# Aronszajn's intermediate Hamiltonians, which keep a few squares of a positive perturbation: one C–N π bond and one C–N σ bond of cytosine

Cytosine (C₄H₅N₃O, SMILES Nc1cc[nH]c(=O)n1, with its heavy atoms numbered from the left). Bond lengths in Å: N1–C2 1.35; C2–N8 1.31. We keep 4 electrons in 4 localized RHF/6-31G orbitals, and freeze the other 54. Filled in the mean field: 1 = σ(N1–C2), 2 = π(C2–N8). Empty: 3 = π*(C2–N8), 4 = σ*(N1–C2). The exchange integrals (pq|pq) listed below are rounded up, to keep the repulsion positive.

H = Σ h_pq E_pq + ½ Σ (pq|rs) (E_pq E_rs − δ_qr E_ps), where E_pq = a†_p↑ a_q↑ + a†_p↓ a_q↓. It is defined by these rounded integrals, in units of 5 millihartree, with h_pq = h_qp and (pq|rs) = (qp|rs) = (rs|pq). Any others are zero.
h11 = −480, h22 = −317, h33 = −269, h44 = −234, h14 = 10, h23 = −15
(11|11) = 158, (11|22) = 61, (11|33) = 92, (11|44) = 143, (22|22) = 100, (22|33) = 81, (22|44) = 65, (33|33) = 98, (33|44) = 97, (44|44) = 140
(12|12) = 2, (13|13) = 5, (14|14) = 34, (23|23) = 19, (24|24) = 2, (34|34) = 7
(11|14) = 9, (11|23) = 16, (22|14) = −10, (22|23) = −15, (33|14) = −14, (33|23) = 8, (44|14) = 3, (44|23) = 16
(12|13) = 2, (12|24) = −1, (12|34) = −2, (13|24) = −2, (13|34) = −4, (14|23) = −5, (24|34) = 3

Proved bounds are rounded outwards, and the gaps between them come from the printed numbers. Means, estimates and other approximate numbers below are rounded one at a time, so a list of them can miss its exact total in the last digit, and one that shows as zero may just be small.

Let E be the lowest energy of 4 electrons in a singlet. The plan is to write H = B + V, where B's spectrum is known and V is positive, and then to keep just enough of V. We use the whole space to decide what to keep. But the proof needs V's action on only a few states, so it also works when there are infinitely many, provided that B has only finitely many levels, and no continuum, below E. Write n1 = E_11, T12 = E_12 + E_21 and so on.

## A trial state

H is small enough to diagonalize numerically, so we use the ground state and its energy to choose a short trial state, allowing up to nine configurations and 30 determinants in all. For an upper bound, mix these configurations, where |2↑↓0⟩ means a†_1↑ a†_1↓ a†_2↑ a†_3↓ acting on the vacuum, and so on:
φ1 = |2200⟩
φ2 = |0202⟩
φ3 = |2020⟩
φ4 = |↑↑↓↓⟩ − 2|↑↓↑↓⟩ + |↑↓↓↑⟩ + |↓↑↑↓⟩ − 2|↓↑↓↑⟩ + |↓↓↑↑⟩
φ5 = |2↑↓0⟩ − |2↓↑0⟩
φ6 = |0220⟩
The determinant |2200⟩ has the energy −2·480 − 2·317 + 158 + 100 + 4·61 − 2·2 = −1096. By the Slater–Condon rules, the lower triangle of ⟨φi|H + 1096|φj⟩ is
φ1: 0
φ2: 34, 490
φ3: 19, 0, 212
φ4: −30, −18, −18, 4308
φ5: 0, 0, 46, −24, 214
φ6: 5, 7, 2, 12, −4, 408
Take ψ = 200 φ1 − 14 φ2 − 18 φ3 + φ4 + 4 φ5 − 2 φ6. Then ⟨ψ|H + 1096|ψ⟩ = −174220 and ⟨ψ|ψ⟩ = 40568, so E ≤ −1096 − 174220/40568 ≤ −1100.29.

## Choosing the solvable part

Taking V to be the whole repulsion would leave a lowest energy of about −1603, which is far too low. So put only the repulsion of the density's fluctuation into V. That is ½ Σ (pq|rs) δE_pq δE_rs, with each δE measured from its mean in φ1, and an exact Cholesky factorization shows that it is a sum of squares. What it leaves of H is
−760 − 141.5 n1 − 56.5 n2 + 12.5 n3 + 90.5 n4 + 4.5 T14 − 12 T23
Squaring a_p ± a_q and its adjoint bounds each ±T_pq by n_p + n_q, by 4 − n_p − n_q, and so by 2. Use the first if φ1 has fewer than two electrons in p and q, the second if it has more, and otherwise 2. Putting those squares into V too leaves
B = −793 − 141.5 n1 − 56.5 n2 + 12.5 n3 + 90.5 n4

From here on, measure energies from −1096, so that the upper bound from ψ is −4.29. With the occupations written in a row, the lowest of B's 20 singlet levels are
−93 for 2200, −24 for 2110, 45 for 2020, 54 for 2101, 61 for 1210
Each square that we keep will have rank one, so adding it to B can lift only one level past a given energy. So a tight bound needs a square for each level of B below E. If no level lies between E and the energy of ψ, that is two squares.

## Keeping one square

Since V = H − B is positive, the Cauchy–Schwarz inequality gives V ≥ V|ψ⟩⟨ψ|V/⟨ψ|V|ψ⟩. More generally, for several states u,
V ≥ Σ V|u_j⟩ (S⁻¹)_jk ⟨u_k|V, with S_jk = ⟨u_j|V|u_k⟩,
because the difference is (1 − R)† V (1 − R), for R = Σ |u_j⟩ (S⁻¹)_jk ⟨u_k|V. Call B plus the right-hand side H′. It acts on each u just as H does, so it is best to start with a good trial state.
For the normalized ψ, V has a mean of about 85.2, and Vψ has a length of about 92.1, with 91% of its weight on 2200 and 7.6% on 0202, leaving out any smaller parts.

The lowest levels of H′ are now about −24.02, −4.37 and 45.72. In its lowest state, the part of V that has been left out has a mean of about 131.01.

## The second square

Let w be the lowest state of H′, normalized, and V′ the part of V that is left out. Adding a state χ to the u raises the energy of w by ⟨χ|V′|w⟩²/⟨χ|V′|χ⟩, but the lowest level can't rise past the present second one. For each new square, we evaluate that formula for every configuration of up to six determinants that the u don't already span. The leading candidates are those in the top three, either by that formula or by their weight in w. Here are the leading candidates out of 20 configurations, with computed values.

|2200⟩: weight 0.001 in w, raises its energy by 0.31, new lowest level −23.90
|2↑↓0⟩ − |2↓↑0⟩: weight 0.999 in w, raises its energy by 131.01, new lowest level −4.37
|2020⟩: weight 0.000 in w, raises its energy by 6.25, new lowest level −22.23
|0↑↓2⟩ − |0↓↑2⟩: weight 0.000 in w, raises its energy by 7.37, new lowest level −18.62

Take χ1 = |2↑↓0⟩ − |2↓↑0⟩. For the normalized χ1, V has a mean of about 131.0, and Vχ1 has a length of about 139.8, with 88% of its weight on 2110, 5.9% on 0112 and 5.4% on 2020, leaving out any smaller parts.

The lowest levels of H′ are now about −4.37, 38.23 and 54.00. In its lowest state, the part of V that has been left out has a mean of about 0.04.
The lowest level is now within about 12% of the upper bound, which is our rule for stopping.

## Proving the bound

Completing squares in two different orders shows that the number of levels of H′ below L is the number of levels of B below L, less the number of negative eigenvalues of the Weinstein–Aronszajn matrix
W_jk = S_jk + ⟨u_j|V (B − L)⁻¹ V|u_k⟩.
Take L = −4.37, which has two levels of B below it. With the states as written, and not normalized, the lower triangle of W is about
ψ: −37.83
χ1: −223.6, −1437
Gaussian elimination in exact arithmetic, on the unrounded matrix, gives pivots of about −38 and −114, of which two are negative. So H′ has no level below L, and E ≥ −1096 − 4.37 = −1100.37.

## Result

So −1100.37 ≤ E ≤ −1100.29 is proved for this Hamiltonian. The window is 0.08 wide (about 0.40 millihartree), against the 4.29 by which the upper bound lies below the mean-field determinant. Diagonalizing in floating point gives E ≈ −1100.35, which isn't part of the proof.

# The same method for one C–N π bond and one C–N σ bond of cytosine with its N1–C2 bond stretched to 1.55 Å

Cytosine (C₄H₅N₃O, SMILES Nc1cc[nH]c(=O)n1, with its heavy atoms numbered from the left), with its N1–C2 bond stretched from 1.35 to 1.55 Å. Bond lengths in Å: C2–N8 1.31. We keep 4 electrons in 4 localized RHF/6-31G orbitals, and freeze the other 54. Filled in the mean field: 1 = σ(N1–C2), 2 = π(C2–N8). Empty: 3 = π*(C2–N8), 4 = σ*(N1–C2). The exchange integrals (pq|pq) listed below are rounded up, to keep the repulsion positive.

H = Σ h_pq E_pq + ½ Σ (pq|rs) (E_pq E_rs − δ_qr E_ps), where E_pq = a†_p↑ a_q↑ + a†_p↓ a_q↓. It is defined by these rounded integrals, in units of 5 millihartree, with h_pq = h_qp and (pq|rs) = (qp|rs) = (rs|pq). Any others are zero.
h11 = −417, h22 = −313, h33 = −260, h44 = −255, h14 = 15, h23 = −13
(11|11) = 139, (11|22) = 59, (11|33) = 83, (11|44) = 130, (22|22) = 98, (22|33) = 83, (22|44) = 65, (33|33) = 98, (33|44) = 90, (44|44) = 132
(12|12) = 2, (13|13) = 4, (14|14) = 35, (23|23) = 21, (24|24) = 2, (34|34) = 6
(11|14) = 7, (11|23) = 15, (22|14) = −12, (22|23) = −15, (33|14) = −17, (33|23) = 7, (44|14) = 1, (44|23) = 16
(12|13) = 2, (12|24) = −1, (12|34) = −2, (13|24) = −2, (13|34) = −4, (14|23) = −6, (24|34) = 2

Let E be the lowest energy of 4 electrons in a singlet.

## A trial state

H is small enough to diagonalize numerically, so we use the ground state and its energy to choose a short trial state, allowing up to nine configurations and 30 determinants in all. For an upper bound, mix these configurations, where |2↑↓0⟩ means a†_1↑ a†_1↓ a†_2↑ a†_3↓ acting on the vacuum, and so on:
φ1 = |2200⟩
φ2 = |0202⟩
φ3 = |2020⟩
φ4 = |↑↑↓↓⟩ − 2|↑↓↑↓⟩ + |↑↓↓↑⟩ + |↓↑↑↓⟩ − 2|↓↑↓↑⟩ + |↓↓↑↑⟩
φ5 = |2↑↓0⟩ − |2↓↑0⟩
φ6 = |0022⟩
The determinant |2200⟩ has the energy −2·417 − 2·313 + 139 + 98 + 4·59 − 2·2 = −991. By the Slater–Condon rules, the lower triangle of ⟨φi|H + 991|φj⟩ is
φ1: 0
φ2: 35, 341
φ3: 21, 0, 198
φ4: −36, −24, −24, 3384
φ5: 0, 0, 44, −36, 210
φ6: 0, 21, 35, −36, 0, 539
Take ψ = 100 φ1 − 10 φ2 − 11 φ3 + φ4 + 2 φ5 + φ6. Then ⟨ψ|H + 991|ψ⟩ = −62913 and ⟨ψ|ψ⟩ = 10242, so E ≤ −991 − 62913/10242 ≤ −997.14.

## Choosing the solvable part

Taking V to be the whole repulsion would leave a lowest energy of about −1469, which is far too low. So put only the repulsion of the density's fluctuation into V. That is ½ Σ (pq|rs) δE_pq δE_rs, with each δE measured from its mean in φ1, and an exact Cholesky factorization shows that it is a sum of squares. What it leaves of H is
−710 − 111 n1 − 60.5 n2 + 7.5 n3 + 47.5 n4 + 3.5 T14 − 11 T23
Squaring a_p ± a_q and its adjoint bounds each ±T_pq by n_p + n_q, by 4 − n_p − n_q, and so by 2. Use the first if φ1 has fewer than two electrons in p and q, the second if it has more, and otherwise 2. Putting those squares into V too leaves
B = −739 − 111 n1 − 60.5 n2 + 7.5 n3 + 47.5 n4

From here on, measure energies from −991, so that the upper bound from ψ is −6.14. With the occupations written in a row, the lowest of B's 20 singlet levels are
−91 for 2200, −23 for 2110, 17 for 2101, 27.5 for 1210, 45 for 2020
Each square that we keep will have rank one, so adding it to B can lift only one level past a given energy. So a tight bound needs a square for each level of B below E. If no level lies between E and the energy of ψ, that is two squares.

## Keeping one square

For the normalized ψ, V has a mean of about 79.8, and Vψ has a length of about 87.4, with 92% of its weight on 2200 and 7.0% on 0202, leaving out any smaller parts.

The lowest levels of H′ are now about −23.00, −6.25 and 17.00. In its lowest state, the part of V that has been left out has a mean of about 127.99.

## The second square

Here are the leading candidates out of 20 configurations, with computed values.

|2200⟩: weight 0.000 in w, raises its energy by 0.00, new lowest level −23.00
|2↑↓0⟩ − |2↓↑0⟩: weight 1.000 in w, raises its energy by 127.99, new lowest level −6.26
|2020⟩: weight 0.000 in w, raises its energy by 6.35, new lowest level −21.10
|0202⟩: weight 0.000 in w, raises its energy by 0.00, new lowest level −23.00
|0↑↓2⟩ − |0↓↑2⟩: weight 0.000 in w, raises its energy by 8.06, new lowest level −17.73

Take χ1 = |2↑↓0⟩ − |2↓↑0⟩. For the normalized χ1, V has a mean of about 128.0, and Vχ1 has a length of about 137.3, with 87% of its weight on 2110, 6.5% on 0112 and 5.1% on 2020, leaving out any smaller parts.

The lowest levels of H′ are now about −6.26, 17.00 and 27.50. In its lowest state, the part of V that has been left out has a mean of about 0.16.
The lowest level is now within about 12% of the upper bound, which is our rule for stopping.

## Proving the bound

Take L = −6.27, which has two levels of B below it. With the states as written, and not normalized, the lower triangle of W is about
ψ: −229
χ1: 534, −1652
Gaussian elimination in exact arithmetic, on the unrounded matrix, gives pivots of about −229 and −405, of which two are negative. So H′ has no level below L, and E ≥ −991 − 6.27 = −997.27.

## Result

So −997.27 ≤ E ≤ −997.14 is proved for this Hamiltonian. The window is 0.13 wide (about 0.65 millihartree), against the 6.14 by which the upper bound lies below the mean-field determinant. Diagonalizing in floating point gives E ≈ −997.20, which isn't part of the proof.

# The same method for one C–N π bond and one C–N σ bond of cytosine with its N1–C2 bond stretched to 2.10 Å

Cytosine (C₄H₅N₃O, SMILES Nc1cc[nH]c(=O)n1, with its heavy atoms numbered from the left), with its N1–C2 bond stretched from 1.35 to 2.10 Å. Bond lengths in Å: C2–N8 1.31. We keep 4 electrons in 4 localized RHF/6-31G orbitals, and freeze the other 54. Filled in the mean field: 1 = σ(N1–C2), 2 = π(C2–N8). Empty: 3 = π*(C2–N8), 4 = σ*(N1–C2). The exchange integrals (pq|pq) listed below are rounded up, to keep the repulsion positive.

H = Σ h_pq E_pq + ½ Σ (pq|rs) (E_pq E_rs − δ_qr E_ps), where E_pq = a†_p↑ a_q↑ + a†_p↓ a_q↓. It is defined by these rounded integrals, in units of 5 millihartree, with h_pq = h_qp and (pq|rs) = (qp|rs) = (rs|pq). Any others are zero.
h11 = −311, h22 = −303, h33 = −240, h44 = −256, h14 = 23, h23 = −7
(11|11) = 105, (11|22) = 53, (11|33) = 68, (11|44) = 103, (22|22) = 97, (22|33) = 86, (22|44) = 62, (33|33) = 98, (33|44) = 79, (44|44) = 111
(12|12) = 2, (13|13) = 4, (14|14) = 35, (23|23) = 23, (24|24) = 2, (34|34) = 5
(11|14) = 6, (11|23) = 12, (22|14) = −15, (22|23) = −14, (33|14) = −23, (33|23) = 6, (44|14) = −2, (44|23) = 13
(12|13) = 2, (12|24) = −1, (12|34) = −2, (13|24) = −2, (13|34) = −3, (14|23) = −6, (24|34) = 2

Let E be the lowest energy of 4 electrons in a singlet.

## A trial state

H is small enough to diagonalize numerically, so we use the ground state and its energy to choose a short trial state, allowing up to nine configurations and 30 determinants in all. For an upper bound, mix these configurations, where |2↑↓0⟩ means a†_1↑ a†_1↓ a†_2↑ a†_3↓ acting on the vacuum, and so on:
φ1 = |2200⟩
φ2 = |0202⟩
φ3 = |2020⟩
φ4 = |↑↓↑↓⟩ − |↑↓↓↑⟩ − |↓↑↑↓⟩ + |↓↑↓↑⟩
φ5 = |0022⟩
φ6 = |2↑↓0⟩ − |2↓↑0⟩
φ7 = |↑20↓⟩ − |↓20↑⟩
The determinant |2200⟩ has the energy −2·311 − 2·303 + 105 + 97 + 4·53 − 2·2 = −818. By the Slater–Condon rules, the lower triangle of ⟨φi|H + 818|φj⟩ is
φ1: 0
φ2: 35, 152
φ3: 23, 0, 183
φ4: 16, 4, 4, 536
φ5: 0, 23, 35, 16, 341
φ6: 2, 0, 42, 20, 0, 206
φ7: 0, −16, 0, −4, 0, −20, 212
Take ψ = 100 φ1 − 22 φ2 − 13 φ3 − 3 φ4 + 3 φ5 + 2 φ6 − φ7. Then ⟨ψ|H + 818|ψ⟩ = −117462 and ⟨ψ|ψ⟩ = 10708, so E ≤ −818 − 117462/10708 ≤ −828.96.

## Choosing the solvable part

Taking V to be the whole repulsion would leave a lowest energy of about −1246, which is far too low. So put only the repulsion of the density's fluctuation into V. That is ½ Σ (pq|rs) δE_pq δE_rs, with each δE measured from its mean in φ1, and an exact Cholesky factorization shows that it is a sum of squares. What it leaves of H is
−616 − 68 n1 − 65 n2 + 3 n3 − 2.5 n4 + 5 T14 − 9 T23
Squaring a_p ± a_q and its adjoint bounds each ±T_pq by n_p + n_q, by 4 − n_p − n_q, and so by 2. Use the first if φ1 has fewer than two electrons in p and q, the second if it has more, and otherwise 2. Putting those squares into V too leaves
B = −644 − 68 n1 − 65 n2 + 3 n3 − 2.5 n4

From here on, measure energies from −818, so that the upper bound from ψ is −10.96. With the occupations written in a row, the lowest of B's 20 singlet levels are
−92 for 2200, −29.5 for 2101, −26.5 for 1201, −24 for 2110, −21 for 1210, 33 for 2002, 36 for 1102, 38.5 for 2011
Each square that we keep will have rank one, so adding it to B can lift only one level past a given energy. So a tight bound needs a square for each level of B below E. If no level lies between E and the energy of ψ, that is five squares.

## Keeping one square

For the normalized ψ, V has a mean of about 72.2, and Vψ has a length of about 79.4, with 97% of its weight on 2200 and 1.8% on 0202, leaving out any smaller parts.

The lowest levels of H′ are now about −29.50, −26.51 and −24.05. In its lowest state, the part of V that has been left out has a mean of about 110.50.

## The second square

Here are the leading candidates out of 20 configurations, with computed values.

|2200⟩: weight 0.000 in w, raises its energy by 0.00, new lowest level −29.50
|2↑↓0⟩ − |2↓↑0⟩: weight 0.000 in w, raises its energy by 0.00, new lowest level −29.50
|2↑0↓⟩ − |2↓0↑⟩: weight 1.000 in w, raises its energy by 110.50, new lowest level −26.51
|20↑↓⟩ − |20↓↑⟩: weight 0.000 in w, raises its energy by 5.86, new lowest level −27.74
|↑↓02⟩ − |↓↑02⟩: weight 0.000 in w, raises its energy by 1.70, new lowest level −28.90

Take χ1 = |2↑0↓⟩ − |2↓0↑⟩. For the normalized χ1, V has a mean of about 110.5, and Vχ1 has a length of about 115.5, with 92% of its weight on 2101 and 6.7% on 2011, leaving out any smaller parts.

The lowest levels of H′ are now about −26.51, −24.05 and −21.00. In its lowest state, the part of V that has been left out has a mean of about 132.20.

## The third square

|2200⟩: weight 0.001 in w, raises its energy by 0.03, new lowest level −26.50
|2↑↓0⟩ − |2↓↑0⟩: weight 0.000 in w, raises its energy by 0.64, new lowest level −26.50
|↑20↓⟩ − |↓20↑⟩: weight 0.999 in w, raises its energy by 132.19, new lowest level −24.06
|↑02↓⟩ − |↓02↑⟩: weight 0.000 in w, raises its energy by 2.89, new lowest level −25.50
|0202⟩: weight 0.000 in w, raises its energy by 1.21, new lowest level −26.07

Take χ2 = |↑20↓⟩ − |↓20↑⟩. For the normalized χ2, V has a mean of about 132.5, and Vχ2 has a length of about 135.8, with 95% of its weight on 1201 and 2.9% on 1021, leaving out any smaller parts.

The lowest levels of H′ are now about −24.06, −21.00 and −11.17. In its lowest state, the part of V that has been left out has a mean of about 125.20.

## The fourth square

|2200⟩: weight 0.004 in w, raises its energy by 0.01, new lowest level −24.06
|2↑↓0⟩ − |2↓↑0⟩: weight 0.989 in w, raises its energy by 125.20, new lowest level −21.00
|2020⟩: weight 0.000 in w, raises its energy by 6.12, new lowest level −22.13
|0202⟩: weight 0.000 in w, raises its energy by 0.02, new lowest level −24.06
|0↑↓2⟩ − |0↓↑2⟩: weight 0.000 in w, raises its energy by 7.77, new lowest level −21.00

Take χ3 = |2↑↓0⟩ − |2↓↑0⟩. For the normalized χ3, V has a mean of about 127.0, and Vχ3 has a length of about 136.2, with 87% of its weight on 2110, 6.6% on 0112 and 4.8% on 2020, leaving out any smaller parts.

The lowest levels of H′ are now about −21.00, −11.20 and 27.35. In its lowest state, the part of V that has been left out has a mean of about 103.91.

## The fifth square

|20↑↓⟩ − |20↓↑⟩: weight 0.000 in w, raises its energy by 0.01, new lowest level −21.00
|↑2↓0⟩ − |↓2↑0⟩: weight 1.000 in w, raises its energy by 103.91, new lowest level −11.20
|↑↓20⟩ − |↓↑20⟩: weight 0.000 in w, raises its energy by 0.45, new lowest level −20.84
|↑↓02⟩ − |↓↑02⟩: weight 0.000 in w, raises its energy by 0.04, new lowest level −20.99
|02↑↓⟩ − |02↓↑⟩: weight 0.000 in w, raises its energy by 8.31, new lowest level −18.21

Take χ4 = |↑2↓0⟩ − |↓2↑0⟩. For the normalized χ4, V has a mean of about 104.0, and Vχ4 has a length of about 109.1, with 91% of its weight on 1210 and 8.6% on 0211, leaving out any smaller parts.

The lowest levels of H′ are now about −11.20, 27.00 and 32.84. In its lowest state, the part of V that has been left out has a mean of about 0.59.
The lowest level is now within about 12% of the upper bound, which is our rule for stopping.

## Proving the bound

Take L = −11.21, which has five levels of B below it. With the states as written, and not normalized, the lower triangle of W is about
ψ: −628
χ1: 0, −1070
χ2: −695, 0, −2031
χ3: −681, 0, 342, −2222
χ4: 0, 68.3, 0, 0, −1963
Gaussian elimination in exact arithmetic, on the unrounded matrix, gives pivots of about −628, −1070, −1260, −529 and −1959, of which five are negative. So H′ has no level below L, and E ≥ −818 − 11.21 = −829.21.

## Result

So −829.21 ≤ E ≤ −828.96 is proved for this Hamiltonian. The window is 0.25 wide (about 1.3 millihartree), against the 10.96 by which the upper bound lies below the mean-field determinant. Diagonalizing in floating point gives E ≈ −829.04, which isn't part of the proof.